Local energies of the XZ chain with second-neighbour bonds

Each site n ∈ ℤ has a spin ½, with Pauli matrices Xₙ, Yₙ, Zₙ, and

H = Σₙ [−ZₙZₙ₊₁ − XₙXₙ₊₁ + 1.5 (ZₙZₙ₊₂ + XₙXₙ₊₂)].

Bound the ground-state energy per site, e, by Barta's inequality with Jastrow functions.

Bounds are rounded outwards (lower ones down, upper ones up). Gaps come from the printed bounds.

No pattern of turns by π about z, repeating every one or two sites, makes all off-diagonal elements negative. So replace each by minus its size, which gives an energy e′ ≤ e. The gaps below include e − e′. The ground state is then nonnegative, so for any ψ > 0, e′ is an average of the local energy Hψ/ψ per site over configurations, and at least its minimum.

For ψ = 1 the local energy is −2 on the repeated pattern ↑, 0 on ↑↓, −8/3 on ↑↑↓, −2.5 on ↑↑↑↓ and −4 on ↑↑↓↓, and a search of all patterns finds nothing lower than −4.

For ψ = Πₙ u^((1/2) ZₙZₙ₊₁) v^((1/2) ZₙZₙ₊₂), lowering Zₙ and lowering Zₙ₊₁ multiplies ψ by u^(−Zₙ₋₁ − Zₙ₊₂) v^(−Zₙ₋₂ − Zₙ₋₁ − Zₙ₊₂ − Zₙ₊₃); lowering Zₙ and raising Zₙ₊₁, by u^(−Zₙ₋₁ + Zₙ₊₂) v^(−Zₙ₋₂ + Zₙ₋₁ − Zₙ₊₂ + Zₙ₊₃); lowering Zₙ and lowering Zₙ₊₂, by u^(−Zₙ₋₁ − 2Zₙ₊₁ − Zₙ₊₃) v^(−Zₙ₋₂ − Zₙ₊₄); lowering Zₙ and raising Zₙ₊₂, by u^(−Zₙ₋₁ + Zₙ₊₃) v^(−Zₙ₋₂ + Zₙ₊₄) (with the values before the move).

pattern | local energy | at u = 14/13, v = 5/6
↑ | 0.5 − 1.5u⁻⁴v⁻² − u⁻²v⁻⁴ | −2.8938
↑↓ | 2.5 − u²v⁻⁴ − 1.5u⁴v⁻² | −2.8102
↑↑↓ | −1/6 − (7/6)v² − (4/3)u² | −2.5232
↑↑↑↓ | −1 − 0.75(v⁻² + v²) | −2.6008
↑↑↓↓ | −1.5 − 0.5(u⁻²v⁴ + u²v⁴) − 1.5v² | −3.02923

Each piece of the local energy depends on at most seven consecutive spins, so a configuration is a path through overlapping words, and the lowest is a cycle. The table shows a few, including the lowest from a search of them all, the pattern ↑↑↓↓, so e ≥ −3.0293.

A matrix-product state of bond dimension 32 gives e ≤ −1.955. Each row below optimizes one factor for every product of z components of its type and of even degree. The factors printed above were simplified, so a row of the same type can do better. A gap is the distance to −1.955 as a fraction of |e| ≈ 1.955.

products | factors | e ≥ | gap | some lowest patterns | time
pairs, distance ≤ 1 | 1 | −4 | 105% | ↑↑↓↓ | 0.01 s
pairs, distance ≤ 2 | 2 | −2.990 | 53% | ↑, ↑↓, ↑↑↓↓ | 0.01 s
pairs, distance ≤ 3 | 3 | −2.986 | 53% | ↑, ↑↓, ↑↑↓↓ | 0.02 s
pairs, distance ≤ 4 | 4 | −2.857 | 46% | ↑, ↑↓, ↑↑↓↓ | 0.03 s
pairs, distance ≤ 5 | 5 | −2.857 | 46% | ↑, ↑↓, ↑↑↓↓ | 0.1 s
pairs, distance ≤ 6 | 6 | −2.850 | 46% | ↑, ↑↓, ↑↑↓↓ | 0.5 s
degree ≤ 4, distance ≤ 5 | 15 | −2.772 | 42% | ↑, ↑↑↑↓, ↑↑↓↓ | 0.4 s
degree ≤ 4, distance ≤ 6 | 26 | −2.731 | 40% | ↑↑↑↓, ↑↑↓↓, ↑↑↑↓↓↓↓ | 3 s

So local energies and that state give −2.731 ≤ e ≤ −1.955. The lower bound comes from the optimized factors of the row “degree ≤ 4, distance ≤ 6”, by a separate certificate that is not printed. For comparison, locally translation-invariant density matrices on seven spins give e ≥ −2.139 (0.5 s), a gap of 0.184, which is 4.2 times narrower than the 0.776 of local energies. Altogether, with those density matrices, −2.139 ≤ e ≤ −1.955.